Is there a bond in the 9lσ state of OH⁸⁺?

An electron in ℝ³ has H = −½Δ − 8/r_A − 1/r_B in atomic units, with A and B fixed R apart. In ξ = (r_A+r_B)/R and η = (r_B−r_A)/R, the level that becomes 9l in the united atom, 9lσ, has axial angular momentum m = 0, no node in ξ and 8 nodes in η. With its energy E(R), does W = E + 8/R have a well, or dip under its limit at infinite R?

Bounds are rounded outwards (lower ones down, upper ones up), with distances after "good to" rounded up. The percentage and the limit on t come from the printed numbers, and are rounded down.

The levels 1sσ, 2pσ, … differ only in η nodes and never cross. At large R the first 8 go to A's n = 1 to 7 and B's n = 1, so 9lσ ends at −1/2 on A (in a tie B's state is lower, as it feels the larger neighbour), with n = 8 and parabolic numbers n₁ = 0, n₂ = 7. There W ≈ −1/2 + 7/R − 21/(2R²) − 231/(2R³) (uncertified), which repels at long range through the charges 1 and 7 of the fragments.

With E = −2p²/R², 2r_Ar_B(H−E) is the sum of X = −∂(ξ²−1)∂ + p²(ξ²−1) − 9Rξ on ξ > 1 and Y = −∂(1−η²)∂ + p²(1−η²) − 7Rη on |η| < 1. X's lowest eigenvalue α and Y's ninth β grow with p and cancel at the level, so 9lσ lies above a trial energy exactly when α + β > 0 there. On Laguerre and Legendre series, X and Y are diagonal plus a sum of squares. Dropping the squares beyond a cut gives exact floors under α and β, and zeroing the coefficients beyond it gives ceilings. At R = 16, cuts at N Laguerre and L Legendre terms give:
N | L | W ≥ | W ≤ | above −1/2?
2 | 10 | −1.213 | 0.117 | undecided
2 | 12 | −0.523 | −0.030 | undecided
3 | 14 | −0.472 | −0.112 | yes
3 | 16 | −0.184 | −0.148 | yes
3 | 18 | −0.164 | −0.157 | yes
4 | 20 | −0.159 | −0.158 | yes

By the virial theorem the product RE falls as R grows, with slope −⟨−½Δ⟩. So a floor under E at R keeps W ≥ −1/2 inwards as far as (RE + 8)/(−1/2). From R = 80:
E(80) ≥ −0.515, so RW ≥ 80×(−0.515) + 8 = −33.2, good to 67.
E(67) ≥ −0.518, so RW ≥ 67×(−0.518) + 8 = −26.706, good to 54.
E(54) ≥ −0.524, so RW ≥ 54×(−0.524) + 8 = −20.296, good to 41.
E(41) ≥ −0.534, so RW ≥ 41×(−0.534) + 8 = −13.894, good to 28.
E(28) ≥ −0.559, so RW ≥ 28×(−0.559) + 8 = −7.652, good to 16.
E(16) ≥ −0.659, so RW ≥ 16×(−0.659) + 8 = −2.544, good to 6.
E(6) ≥ −0.516, so RW ≥ 6×(−0.516) + 8 = 4.904, which isn't negative.
These 7 steps (70 ms) prove W ≥ −1/2 for all R ≤ 80. They exclude neither a well above −1/2 nor one beyond 80. The 7/R alone would allow steps of 7/(1/2) ≈ 14; the first is 13, and the shortest but the last 10.

At R = 16, E ≤ −0.6587 lies at least 0.158 under −1/2, which is at least 31.6% of the repulsion 8/16. Multiplying both charges by t and dividing R by t multiplies E by t² and the repulsion by t³, so 9lσ would dip under its limit for t < 0.316.